A donor near a hard surface in a strong magnetic field

A unit charge sits at the origin, and the electron is kept to −0.25 < z by a hard wall, with no image forces. In effective atomic units the nonrelativistic electron has H = ½(p + A)² − 500 − 1/r, with A = 500(−y, x, 0), so B = 1000, and the lowest Landau level is at 0. In the 3D continuum, enclose E, the lowest level with L_z = −1.

Bounds, including those on constants and percentages, are rounded outwards (lower ones down, upper ones up), as are the least and greatest depths. Gaps and percentages come from the printed numbers.

The Landau level n costs 1000n. Let Vₙ(z) be the attraction's element between levels 0 and n. A unit charge at the origin has V₀ = √500·[(1 − 2ζ²)g + 2ζ]/2, with ζ = √500·|z| and g = √π exp(ζ²) erfc ζ. That peaks at ½√(500π) ≤ 19.9, where (Vₙ/V₀)² = 1/8, 3/64 and 25/1024 for n = 1, 2, 3, and falls as 1/|z| − 0.002/|z|³. On n ≥ 1, a computed matrix norm gives 1/r ≤ 0.73n√B, so the attraction uses at most 0.73/√1000 ≤ 0.024 of those levels' cost. Completing the square on them puts E between the lowest levels of the 1D wells V₀ and
  W = V₀ + Y/0.976,  Y = Σ Vₙχₙ over all n ≥ 1.
Freezing z gives χₙ = Vₙ/(1000n), and Schur's test allows the smoothed χₙ = (1000n + ½p_z²)⁻¹Vₙ, taken on the whole line. The table's Y is summed from unrounded Vₙ.
z | axial attraction | V₀ | V₁ | V₂ | frozen Y | smoothed Y
0 | ∞ | 19.8 | 7.01 | 4.3 | 0.066 | 0.048
0.015 | 66.7 | 18.4 | 5.74 | 3.1 | 0.040 | 0.034
0.03 | 33.3 | 16.1 | 4.01 | 1.8 | 0.018 | 0.018
0.06 | 16.7 | 12.0 | 1.87 | 0.58 | 0.0037 | 0.0045
0.12 | 8.33 | 7.43 | 0.509 | 0.078 | 2.6e-4 | 3.4e-4
0.3 | 3.33 | 3.26 | 0.0477 | 0.0017 | 2.3e-6 | 2.4e-6
1.2 | 0.833 | 0.832 | 8.13e-4 | 2.1e-6 | 6.6e-10 | 6.6e-10

The nodes of u″ = −q²u, q² = 2(depth + ε), count the levels below ε. Take ε = −3.59 with the frozen W's greatest depth in each step, and ε = −1.7 with V₀'s least. Start from u(−0.25) = 0, and carry q and u′/u unrounded.
z | greatest | q | final u′/u | least | q | final u′/u
−0.25 to −0.11 | 7.98 | 2.96 | 6.73 | 3.88 | 2.09 | 6.94
−0.11 to −0.06 | 12.1 | 4.13 | 4.37 | 7.95 | 3.54 | 4.67
−0.06 to −0.03 | 16.1 | 5.00 | 3.19 | 11.9 | 4.52 | 3.55
−0.03 to −0.01 | 19.2 | 5.59 | 2.41 | 16 | 5.35 | 2.78
−0.01 to 0.02 | 19.9 | 5.71 | 1.33 | 17.6 | 5.64 | 1.68
0.02 to 0.04 | 17.7 | 5.31 | 0.741 | 14.5 | 5.06 | 1.12
0.04 to 0.06 | 14.6 | 4.69 | 0.295 | 11.9 | 4.52 | 0.700
0.06 to 0.09 | 12.1 | 4.13 | −0.216 | 9.23 | 3.88 | 0.241
0.09 to 0.12 | 9.27 | 3.37 | −0.562 | 7.41 | 3.38 | −0.102
0.12 to 0.17 | 7.44 | 2.77 | −0.977 | 5.51 | 2.76 | −0.488
0.17 to 0.22 | 5.53 | 1.97 | −1.23 | 4.36 | 2.31 | −0.774
0.22 to 0.3 | 4.39 | 1.26 | −1.51 | 3.26 | 1.77 | −1.09
0.3 to 0.4 | 3.28 | 0.787i | −1.71 | 2.46 | 1.23 | −1.40
0.4 to 0.6 | 2.48 | 1.49i | −1.90 | 1.65 | 0.316i | −1.92
Beyond 0.6 the depths 1.67 and 0 add a node if u′/u < −1.96 and −1.84. With 0 and 1 nodes, −3.59 ≤ E ≤ −1.7.

With fine steps, and χ₁ to χ_N smoothed and used in the trial f(z)(|0⟩ + Σχₙ|n⟩):
N | lower | upper | gap/binding | seconds
0 | −2.6898 | −2.6846 | 0.19% | 0.3
1 | −2.6893 | −2.6879 | 0.052% | 0.2
3 | −2.68919 | −2.68856 | 0.023% | 0.3
10 | −2.68917 | −2.68868 | 0.018% | 0.3
40 | −2.68917 | −2.68868 | 0.018% | 0.3
Relative gaps use the electron's binding energy at the best upper bound, 2.68868. The adiabatic approximation, which keeps V₀ alone, has its level between −2.68497 and −2.68465. So the fine steps account for a gap of at most 0.012%, and that approximation misses between 0.13% and 0.17% of the binding.

The adiabatic state has ⟨V₀⟩ ≈ 6.42, ⟨z⟩ ≈ 0.28 and √⟨z²⟩ ≈ 0.412 (uncertified), and rms distance from the axis √(4/1000) ≈ 0.0632.

Varying the wall's z:
wall's z | lower | upper
1 | −0.180312 | −0.180289
0 | −0.487014 | −0.486935
−0.2 | −1.92378 | −1.92339
−0.5 | −4.95762 | −4.95700
−1 | −5.60652 | −5.60592
−2 | −5.63864 | −5.63805